Adsorbed layer on the stuffed kagome lattice, with V₁, V₁′, V₂′, V₃, ε_A and ε_B

The infinite stuffed kagome lattice consists of the integer points (x, y), of type A where x and y are both even and B elsewhere, with metric R² = x² + xy + y². Each site has an occupation n = 0 or 1, and H = Σ V nᵢnⱼ, counting each pair once, with couplings labelled by symmetry class. A particle also costs ε_A on type A and ε_B on type B. The particles model adatoms on the top (A) and bridge (B) sites of a close-packed layer, ignoring any lower symmetry of the substrate.

class | R² | example | pairs per site
1 | 1 | (0,0) to (1,0), A–B | 3/2
1′ | 1 | (1,0) to (0,1), B–B | 3/2
2′ | 3 | (−1,0) to (0,1), B–B | 3/2
3 | 4 | (0,1) to (2,1), B–B, ends share no class-1 neighbours | 3/2

Bound the least energy per site E₀ at each coverage θ from 0 to 1, for (V₁, V₁′, V₂′, V₃, ε_A, ε_B) = (8, 7, −2, 4, 3, 0), (5, 5, 3, −4, 0, 1) and (4, 2, 1, 1, 1, 0).

With spatial averages θ = ⟨n⟩ and P = ⟨nᵢnⱼ⟩, the energy per site is E = (3/2)V₁P₁ + (3/2)V₁′P₁′ + (3/2)V₂′P₂′ + (3/2)V₃P₃ + (1/4)ε_A θ_A + (3/4)ε_B θ_B. An inequality that holds in every state of a small cluster can be averaged over all the cluster's symmetry images. That makes it a linear constraint on these moments in any configuration, periodic or not. Below, a, b, c, … are the values on a cluster's sites, in order, and brackets give the classes of their pairs. Coexisting domains of two structures attain the chord between their points (θ, E). Kanamori's method proves a chord to be E₀ by writing E minus the chord as a sum of nonnegative terms. Overall θ = (θ_A + 3θ_B)/4.

For (8, 7, −2, 4, 3, 0), E = (3/4)θ_A + 12P₁ + (21/2)P₁′ − 3P₂′ + 6P₃. A search of periodic cells suggests these structures, with moments (θ_A, θ_B, P₁, P₁′, P₂′, P₃):
I: the empty lattice; (0, 0, 0, 0, 0, 0); θ = 0, E = 0
II: particles only at (0,1), (3,1), (1,2), with periods (2,2), (−2,4) (12-site √3×√3 cell); (0, 1/3, 0, 0, 1/3, 0); θ = 1/4, E = −1
III: particles only where x − y ≡ 0 mod 3 (12-site √3×√3 cell); (1/3, 1/3, 0, 0, 1/3, 0); θ = 1/3, E = −3/4
IV: particles only at (1,0), (0,1), (2,1), (3,1), (1,2), (1,3), with periods (2,2), (−2,4) (12-site √3×√3 cell); (0, 2/3, 0, 1/3, 2/3, 1/3); θ = 1/2, E = 7/2
V: vacancies only where x − y ≡ 0 mod 3 (12-site √3×√3 cell); (2/3, 2/3, 1/3, 1/3, 2/3, 1/3); θ = 2/3, E = 8
VI: vacancies only at (0,1), (3,1), (1,2), with periods (2,2), (−2,4) (12-site √3×√3 cell); (1, 2/3, 2/3, 1/3, 2/3, 1/3); θ = 3/4, E = 49/4
VII: the full lattice; (1, 1, 1, 1, 1, 1); θ = 1, E = 105/4

On the pair a (−1,0), b (0,1) [types BB; in class 2′], L₁ = ⟨a(1−b)⟩ = θ_B − P₂′ ≥ 0.
Chord I–II is exact, as E + 4θ = 3L₁ + (7/4)θ_A + 12P₁ + (21/2)P₁′ + 6P₃ ≥ 0.
On the straight row a (0,1), b (1,1), c (2,1) [types BBB; ab, bc in class 1′; ac in 3], the integer N = a+b+c has ⟨N⟩ = 3θ_B and ⟨N²⟩ = 3θ_B + 4P₁′ + 2P₃, so (N−1)(N−2) ≥ 0 gives L₂ = 1 − 3θ_B + 2P₁′ + P₃ ≥ 0.
Chord II–III is exact, as E − (3θ − 7/4) = 3L₁ + (7/4)L₂ + 12P₁ + 7P₁′ + (17/4)P₃ ≥ 0.
On (1,0), (0,1), (2,1) [types BBB; ab in 1′; ac in 2′; bc in 3], (b+c−a)(b+c−a−1) ≥ 0 gives L₃ = θ_B − P₁′ − P₂′ + P₃ ≥ 0.
On (0,0), (1,0), (0,1) [types ABB; ab, ac in 1; bc in 1′], (a+b+c−1)(a+b+c−2) ≥ 0 gives L₄ = 1 − θ_A − 2θ_B + 2P₁ + P₁′ ≥ 0.
Chord III–IV is exact, as E − ((51/2)θ − 37/4) = (5/8)L₁ + (29/8)L₂ + (19/8)L₃ + (45/8)L₄ + (3/4)P₁ ≥ 0.
On (0,1), (2,1) [types BB; in class 3], L₅ = ⟨(1−a)(1−b)⟩ = 1 − 2θ_B + P₃ ≥ 0.
Chord IV–V is exact, as E − (27θ − 10) = L₁ + (13/4)L₂ + 2L₃ + 6L₄ + (3/4)L₅ ≥ 0.
On (0,0), (1,0) [types AB; in class 1], L₆ = ⟨(1−a)(1−b)⟩ = 1 − θ_A − θ_B + P₁ ≥ 0.
On (1,0), (0,1) [types BB; in class 1′], L₇ = ⟨(1−a)(1−b)⟩ = 1 − 2θ_B + P₁′ ≥ 0.
Chord V–VI is exact, as E − (51θ − 26) = 3L₁ + (5/4)L₂ + (19/4)L₅ + 12L₆ + 8L₇ ≥ 0.
Chord VI–VII is exact, as E − (56θ − 119/4) = 3L₁ + 6L₅ + 12L₆ + (21/2)L₇ + (5/4)(1 − θ_A) ≥ 0.

So at chemical potential μ the ground state has θ = 1/4 for −4 < μ < 3, θ = 1/3 for 3 < μ < 51/2, θ = 1/2 for 51/2 < μ < 27, θ = 2/3 for 27 < μ < 51 and θ = 3/4 for 51 < μ < 56. A linear program at fixed θ also bounds E₀, starting from the range that the one-site moments leave each term alone (Fréchet's inequalities). The table gives its bound at the θ of II, III, IV, V and VI as larger clusters are admitted, and the worst gap there, relative to the 23/6 by which III beats a random arrangement with the same θ, which has E = 37/12.

θ | 1/4 | 1/3 | 1/2 | 2/3 | 3/4 | gap
each term alone (Fréchet) | −1 | −4/3 | −9/8 | 91/12 | 49/4 | 121%
plus L on ≤ 3 sites | −1 | −3/4 | 7/2 | 8 | 49/4 | 0

For (5, 5, 3, −4, 0, 1), E = (3/4)θ_B + (15/2)P₁ + (15/2)P₁′ + (9/2)P₂′ − 6P₃. The candidates are:
I: θ = 0, E = 0
VIII: particles only at (1,0), with periods (2,0), (0,2) (4-site cell); (0, 1/3, 0, 0, 0, 1/3); θ = 1/4, E = −7/4
IX: particles only where x + y ≡ 1 mod 2 (4-site cell); (0, 2/3, 0, 1/3, 1/3, 2/3); θ = 1/2, E = 1/2
X: vacancies only at (0,1), with periods (2,0), (0,2) (4-site cell); (1, 2/3, 2/3, 1/3, 1/3, 2/3); θ = 3/4, E = 11/2
VII: θ = 1, E = 57/4

On the sites of L₅, L₈ = ⟨b(1−a)⟩ = θ_B − P₃ ≥ 0.
Chord I–VIII is exact, as E + 7θ = 6L₈ + (7/4)θ_A + (15/2)P₁ + (15/2)P₁′ + (9/2)P₂′ ≥ 0.
On the sites of L₃, (a−b+c)(a−b+c−1) ≥ 0 gives L₉ = θ_B − P₁′ + P₂′ − P₃ ≥ 0.
On (1,0), (0,1), (1,1) [types BBB; all pairs in class 1′], (a+b+c−1)(a+b+c−2) ≥ 0 gives L₁₀ = 1 − 3θ_B + 3P₁′ ≥ 0.
On the rhombus a (0,0), b (1,0), c (−1,1), d (0,1) [types ABBB; ab, ac, ad in 1; bd, cd in 1′; bc in 2′], N = a+b+c+d has ⟨N⟩ = θ_A + 3θ_B and ⟨N²⟩ = θ_A + 3θ_B + 6P₁ + 4P₁′ + 2P₂′, so (N−1)(N−2) ≥ 0 gives L₁₁ = 1 − θ_A − 3θ_B + 3P₁ + 2P₁′ + P₂′ ≥ 0.
Chord VIII–IX is exact, as E − (9θ − 4) = (15/4)L₈ + (9/4)L₉ + (7/4)L₁₀ + (9/4)L₁₁ + (3/4)P₁ ≥ 0.
On the sites of L₁₁, N = a+b+c+d has ⟨N⟩ = θ_A + 3θ_B and ⟨N²⟩ = θ_A + 3θ_B + 6P₁ + 4P₁′ + 2P₂′, so (N−2)(N−3) ≥ 0 gives L₁₂ = 3 − 2θ_A − 6θ_B + 3P₁ + 2P₁′ + P₂′ ≥ 0.
Chord IX–X is exact, as E − (20θ − 19/2) = (3/4)L₇ + 4L₈ + 2L₉ + (5/4)L₁₀ + (5/2)L₁₂ ≥ 0.
Chord X–VII is exact, as E − (35θ − 83/4) = (15/2)L₆ + 12L₇ + (3/2)L₈ + (9/2)L₉ + (5/4)(1 − θ_A) ≥ 0.
So θ = 1/4 for −7 < μ < 9, θ = 1/2 for 9 < μ < 20 and θ = 3/4 for 20 < μ < 35. At θ = 1/2 the linear program's bound, with Fréchet's inequalities always kept, drops from 1/2 to 7/24 without L₉ and −1/8 without L₁₀. No other single L matters there.

For (4, 2, 1, 1, 1, 0), E = (1/4)θ_A + 6P₁ + 3P₁′ + (3/2)P₂′ + (3/2)P₃. The candidates are:
I: θ = 0, E = 0
XI: particles only at (0,−1), (0,1), (3,1), (0,3), (3,4), with periods (6,0), (0,6) (36-site 3×3 cell); (0, 5/27, 0, 0, 0, 0); θ = 5/36, E = 0
XII: particles only at (0,0), (1,1), (4,1), (2,2), (−1,4), (1,4), (3,4), with periods (6,0), (0,6) (36-site 3×3 cell); (2/9, 5/27, 0, 0, 0, 0); θ = 7/36, E = 1/18
XIII: particles only where 2x + y ≡ 0 mod 4 (8-site cell); (1/2, 1/6, 0, 0, 0, 0); θ = 1/4, E = 1/8
XIV: particles only at (0,0), (2,1), (1,2), (3,2), (2,3), with periods (4,0), (0,4) (16-site 2×2 cell); (1/4, 1/3, 0, 1/12, 1/12, 0); θ = 5/16, E = 7/16
XV: particles only at (0,0), (1,1), (2,1), (1,2), (3,2), (2,3), (3,3), with periods (4,0), (0,4) (16-site 2×2 cell); (1/4, 1/2, 0, 1/4, 1/4, 0); θ = 7/16, E = 19/16
XVI: vacancies only at (0,0), (1,1), (2,1), (1,2), (3,2), (2,3), (3,3), with periods (4,0), (0,4) (16-site 2×2 cell); (3/4, 1/2, 1/4, 1/4, 1/4, 0); θ = 9/16, E = 45/16
XVII: vacancies on type A and particles on type B; (0, 1, 0, 1, 1, 1); θ = 3/4, E = 6
VII: θ = 1, E = 49/4

Chord I–XI is exact, as E = (1/4)θ_A + 6P₁ + 3P₁′ + (3/2)P₂′ + (3/2)P₃ ≥ 0.
On a (1,−2), b (−1,−1), c (0,−1), d (1,−1), e (2,−1), f (3,−1), g (−1,0), k (1,0), l (−2,1), m (−1,1), o (0,1), p (1,1), r (2,1), s (−1,2) [types BBBBBBBBBBBBBB], add these lines, whose means follow the arrows:
  −(e + f + p + r) − 2(a + b + c + g + l + m + s) − 3(d + k + o) → −27θ_B
  3(cg + dk + gm + ko) + 2(ac + ad + bc + bg + cd + de + ek + gl + kp + lm + mo + ms + op + os) + ef + pr → 42P₁′
  2(ab + ae + bl + cm + ls + ps) + dg + do + ep + fk + go + kr → 18P₂′
  2(ak + bd + bm + cl + ks + lo) + ag + df + dp + eo + gs + or → 18P₃
  af + dr + fo + rs − (cp + eg + em + gp) → 0, in a further class 4′, with R² = 7
Over 2¹⁴ states the least sum is −5, so L₁₃ = 5 − 27θ_B + 42P₁′ + 18P₂′ + 18P₃ ≥ 0.
Chord XI–XII is exact, as E − (θ − 5/36) = (1/36)L₁₃ + 6P₁ + (11/6)P₁′ + P₂′ + P₃ ≥ 0.
On a (1,−2), b (−1,−1), c (0,−1), d (1,−1), e (2,−1), f (−1,0), g (0,0), k (1,0), l (2,0), m (−2,1), o (−1,1), p (0,1), r (1,1), s (−1,2) [types BBBBBBABABBBBB], add:
  −4g → −4θ_A
  −2(a + d + p + s) − 4(e + r) − 6(b + f + k + m) − 10(c + o) → −60θ_B
  4(cg + el + fg + go + kl + lr) + 2(dg + gk + gp) → 30P₁
  8(cf + fo) + 6(ac + ad + bc + bf + cd + ek + fm + kr + mo + op + os + ps) + 2(de + dk + kp + pr) → 96P₁′
  8co + 6(ab + bm + er + ms) + 4(ck + ko) + 3(df + fp) + 2(ae + rs) → 50P₂′
  6(bd + bo + cm + mp) + 4(ce + or) + 3(af + fs) + 2(ak + ks) → 42P₃
  2(ag + bg + gm + gs) − 4(dl + lp) → 0, in a further class 2, with R² = 3
  4(cl + lo) − 4(al + ls) → 0, in a further class 4, with R² = 7
  2(cr + eo) − 2(ef + fr) → 0, in class 4′
Over 2¹⁴ states the least sum is −12, so L₁₄ = 6 − 2θ_A − 30θ_B + 15P₁ + 48P₁′ + 25P₂′ + 21P₃ ≥ 0.
Chord XII–XIII is exact, as E − ((5/4)θ − 3/16) = (1/32)L₁₄ + (177/32)P₁ + (3/2)P₁′ + (23/32)P₂′ + (27/32)P₃ ≥ 0.
On the centred triangle a (1,−1), b (−1,0), c (0,0), d (0,1) [types BBAB; ac, bc, cd in 1; ab, ad, bd in 2′], N = a+b+c+d has ⟨N⟩ = θ_A + 3θ_B and ⟨N²⟩ = θ_A + 3θ_B + 6P₁ + 6P₂′, so (N−1)(N−2) ≥ 0 gives L₁₅ = 1 − θ_A − 3θ_B + 3P₁ + 3P₂′ ≥ 0.
On a (1,−1), b (0,0), c (2,0), d (0,1) [types BAAB; ab, bd in 1; ac, cd in 2; ad in 2′; bc in a further class 3′, with R² = 4], N = a+b−c+d has ⟨N⟩ = 2θ_B and ⟨N²⟩ = 2θ_A + 2θ_B + 4P₁ + 2P₂′ − 4P₂ − 2P₃′, so N(N−1) ≥ 0 gives θ_A + 2P₁ + P₂′ − 2P₂ − P₃′ ≥ 0. On a (0,0), b (1,0), c (−1,1), d (0,1), e (1,1) [types ABBBB; ab, ac, ad in 1; bd, be, cd, de in 1′; ae in 2; bc in 2′; ce in 3], N = a+b+c+d+e has ⟨N⟩ = θ_A + 4θ_B and ⟨N²⟩ = θ_A + 4θ_B + 6P₁ + 8P₁′ + 2P₂′ + 2P₃ + 2P₂, so (N−1)(N−2) ≥ 0 gives 1 − θ_A − 4θ_B + 3P₁ + 4P₁′ + P₂′ + P₃ + P₂ ≥ 0. On a (0,0), b (1,0), c (2,0), d (0,1), e (0,2) [types ABABA; ab, ad, bc, de in 1; bd in 1′; be, cd in 2; ac, ae, ce in 3′], N = a+b+c+d+e has ⟨N⟩ = 3θ_A + 2θ_B and ⟨N²⟩ = 3θ_A + 2θ_B + 8P₁ + 2P₁′ + 4P₂ + 6P₃′, so (N−1)(N−2) ≥ 0 gives 1 − 3θ_A − 2θ_B + 4P₁ + P₁′ + 2P₂ + 3P₃′ ≥ 0. Adding these three with weights 3, 4 and 1 cancels P₂ and P₃′ and leaves L₁₆ = 5 − 4θ_A − 18θ_B + 22P₁ + 17P₁′ + 7P₂′ + 4P₃ ≥ 0.
Chord XIII–XIV is exact, as E − (5θ − 9/8) = (7/16)L₁₁ + (1/16)L₁₅ + (1/8)L₁₆ + (7/4)P₁ + P₃ ≥ 0.
On a (1,−2), b (0,−1), c (2,−1), d (−1,0), e (1,0), f (−2,1), g (0,1), k (−1,2) [types BBBBBBBB], add:
  −(a + b + c + d + e + f + g + k) → −8θ_B
  ab + bd + ce + df + eg + gk → 6P₁′
  ac + fk → 2P₂′
  ad + ae + bc + bf + cg + dk + ek + fg → 8P₃
Over 2⁸ states the least sum is −2, so L₁₇ = 1 − 4θ_B + 3P₁′ + P₂′ + 4P₃ ≥ 0.
Chord XIV–XV is exact, as E − (6θ − 23/16) = (39/32)L₁₁ + (1/32)L₁₅ + (3/16)L₁₇ + (9/4)P₁ + (3/4)P₃ ≥ 0.
On (−1,0), (0,0), (0,1) [types BAB; ab, bc in 1; ac in 2′], (a+b+c−1)(a+b+c−2) ≥ 0 gives L₁₈ = 1 − θ_A − 2θ_B + 2P₁ + P₂′ ≥ 0.
Chord XV–XVI is exact, as E − (13θ − 9/2) = (3/4)L₂ + (3/2)L₄ + (3/4)L₅ + (3/2)L₁₈ ≥ 0.
Chord XVI–XVII is exact, as E − (17θ − 27/4) = (1/2)L₃ + L₅ + (1/4)L₆ + (7/4)L₁₂ + (1/4)L₁₈ ≥ 0.
On the sites of L₁, L₁₉ = ⟨(1−a)(1−b)⟩ = 1 − 2θ_B + P₂′ ≥ 0.
Chord XVII–VII is exact, as E − (25θ − 51/4) = (3/2)L₅ + 6L₆ + 3L₇ + (3/2)L₁₉ + (3/4)(1 − θ_B) ≥ 0.
So θ = 5/36 for 0 < μ < 1, θ = 7/36 for 1 < μ < 5/4, θ = 1/4 for 5/4 < μ < 5, θ = 5/16 for 5 < μ < 6, θ = 7/16 for 6 < μ < 13, θ = 9/16 for 13 < μ < 17 and θ = 3/4 for 17 < μ < 25.

The searches whose results were kept took 2 s.